Lehmann's bounds on two ¹A₁ levels of LiH₄⁵⁺ (centred tetrahedron, R = 1.5 bohr)

Two electrons move in the continuum around fixed nuclei: Li, H(2), H(3) and H(4) form a regular tetrahedron, at a distance R from H(1) at its centre, where R = 1.5. In atomic units Ĥ = h₁ + h₂ + 1/r₁₂, with h = −∇²/2 − 1/r_H(1) − 3/r_Li − 1/r_H(2) − 1/r_H(3) − 1/r_H(4). Energies omit the nuclear repulsion, 3·1/1.5 + 3/1.5 + 3·1/2.4495 + 3·3/2.4495 ≈ 8.899. The point group is C3v, with H(1) at (0, 0, 0.43), Li at (0, 0, −1.07) and H(2) at (1.41, 0, 0.93) and the others placed by symmetry. In the sector ¹A₁ (totally symmetric), the levels are E₀ ≤ E₁ ≤ …, with each multiplet counted once. Enclose the lowest few together.

Energy bounds are rounded outwards (lower ones and ρ down, upper ones up), and certified gaps are rounded up. The height above E₀ and its percentage come from the printed bounds.

The states of h below −1.19 are counted by the eigenvalues above 1 of its Birman–Schwinger kernel. Expanding that in 1925 Sturmians, with a bound on the rest, shows that eigenvalue number 28 is at most 0.954, so there are only 27: 10×a₁ + 8×e + a₂. Gaussian orbitals |i⟩ approximate those, and 2×e + 3×a₁ more allow for correlation. Bounds on their residuals prove h ≥ Σ eᵢ|i⟩⟨i| − 1.19(1 − P), where P projects on all 34. These are the main ones used below, with their radius about the centre of charge, their mean inverse distance from each kind of centre (which shows where they sit) and their e:

orbital | √⟨r²⟩ | ⟨1/r_H(1)⟩ | ⟨1/r_Li⟩ | ⟨1/r_H(2)⟩ | e
1a₁ | 1.17 | 0.70 | 2.96 | 0.42 | −6.417
2a₁ | 1.18 | 1.40 | 0.76 | 0.66 | −4.088
3a₁ | 1.91 | 0.77 | 0.67 | 0.59 | −2.685
4a₁ | 2.1 | 0.57 | 0.77 | 0.42 | −2.515
5a₁ | 2.4 | 0.68 | 0.62 | 0.45 | −2.169
6a₁ | 2.8 | 0.47 | 0.43 | 0.48 | −1.680

Without repulsion a configuration has its bare energy, the sum of its e. A state with an electron outside P is only known to lie above −6.417 − 1.19 = −7.607, a ceiling on every bound from these orbitals. Bazley's projection restores part of the repulsion: by Cauchy–Schwarz, 1/r₁₂ is at least the operator that is (Q r₁₂ Q)⁻¹ on a set Q of configurations and 0 elsewhere, so that replacement lowers every level.

Alone in Q, a configuration is lifted by 1/⟨r₁₂⟩, which is less than its true ⟨1/r₁₂⟩, while the others stay at their bare energies. The lowest few are:

sector | configuration | bare | ⟨r₁₂⟩ | bare + 1/⟨r₁₂⟩ | ⟨1/r₁₂⟩
¹A₁ | (1a₁)² | −6.417 − 6.417 = −12.834 | 0.7438 | −11.49 | 1.85
¹A₁ | 1a₁ 2a₁ | −6.417 − 4.088 = −10.505 | 1.712 | −9.92 | 0.770
¹A₁ | 1a₁ 3a₁ | −6.417 − 2.685 = −9.102 | 2.161 | −8.64 | 0.696
¹A₁ | 1a₁ 4a₁ | −6.417 − 2.515 = −8.932 | 1.947 | −8.42 | 0.713
¹A₁ | 1a₁ 5a₁ | −6.417 − 2.169 = −8.586 | 2.188 | −8.13 | 0.610
¹A₁ | (2a₁)² | −4.088 − 4.088 = −8.176 | 1.443 | −7.48 | 0.918
¹A₁ | 1a₁ 6a₁ | −6.417 − 1.680 = −8.097 | 3.295 | −7.79 | 0.424

That projection supplies a ρ ≤ Eₙ. Take the lowest n Ritz functions ψ of K correlated Gaussians, with upper bounds λ and residuals r = (Ĥ − λ)ψ. If their matrix of (Ĥ − x)(Ĥ − ρ) has k negative eigenvalues, then at least k levels lie between x and ρ, so Eₙ₋ₖ > x. That is Lehmann's bound. Even with half its kinetic energy, h is certified to stay above −12.9. So with T the electrons' kinetic energy and any s > 0, Ĥ + c ≥ (T + s)/2 for c = 25.8 + s/2. Dividing the product by Ĥ + c gives a weighted bound, in which (ρ + c)μ takes the place of ‖r‖² when x is near λ, for a certified μ ≥ 2⟨r|(T + s)⁻¹|r⟩. For comparison, "one by one" estimates the gap from applying that to single functions from the top down, each taking as its ρ the better of the result for the level above and Bazley's bound on it.

¹A₁ has 13·14/2 (a₁⊗a₁) + 10·11/2 (e⊗e) + 1·2/2 (a₂⊗a₂) = 147 configurations. With Q made from the lowest orbitals:

orbitals | size of Q | E₀ ≥ | E₁ ≥ | E₂ ≥
1 | 1 | −11.490 | −10.505 | −9.102
2 | 3 | −11.468 | −9.891 | −9.102
4 | 4 | −11.467 | −9.889 | −9.102
5 | 7 | −11.463 | −9.857 | −8.932
8 | 13 | −11.432 | −9.850 | −8.586
13 | 25 | −11.422 | −9.848 | −8.577
19 | 49 | −11.417 | −9.843 | −8.555
27 | 92 | −11.407 | −9.840 | −8.550
30 | 112 | −11.393 | −9.831 | −8.526
34 | 147 | −11.298 | −9.816 | −8.518

Take n = 2, ρ = −8.518, s = 5 and c = 28.3. In brackets is each Ritz value's gap to its weighted lower bound, with both rounded outwards:

K | λ₀ | λ₁ | seconds
4 | −10.973 (4.062) | −9.535 (3.943) | 0.4
8 | −11.110 (0.805) | −9.692 (2.006) | 1
16 | −11.147 (0.187) | −9.753 (0.657) | 2.4
32 | −11.156 (0.041) | −9.773 (0.111) | 6.2
64 | −11.1581 (0.0041) | −9.775 (0.018) | 22
128 | −11.15832 (0.00043) | −9.7762 (0.0016) | 80

At K = 128, the certified gaps compare with the estimates from the matrix's diagonal alone:

level | ‖r‖²/(ρ − λ) | unweighted gap | μ(ρ + c)/(ρ − λ) | weighted gap | one by one
E₀ | 1.06/2.64032 ≈ 0.40 | 0.41 | 5.52×10⁻⁵·19.782/2.64032 ≈ 0.00041 | 0.00043 | 0.00074
E₁ | 0.964/1.2582 ≈ 0.77 | 0.77 | 9.61×10⁻⁵·19.782/1.2582 ≈ 0.0015 | 0.0016 | 0.0015

level | leading configurations (uncertified) | best enclosure | height above E₀
E₀ | (1a₁)² 95% | [−11.15875, −11.15832] | —
E₁ | 1a₁ 2a₁ 92% | [−9.7778, −9.7762] | [1.38052, 1.38255] (±0.073%)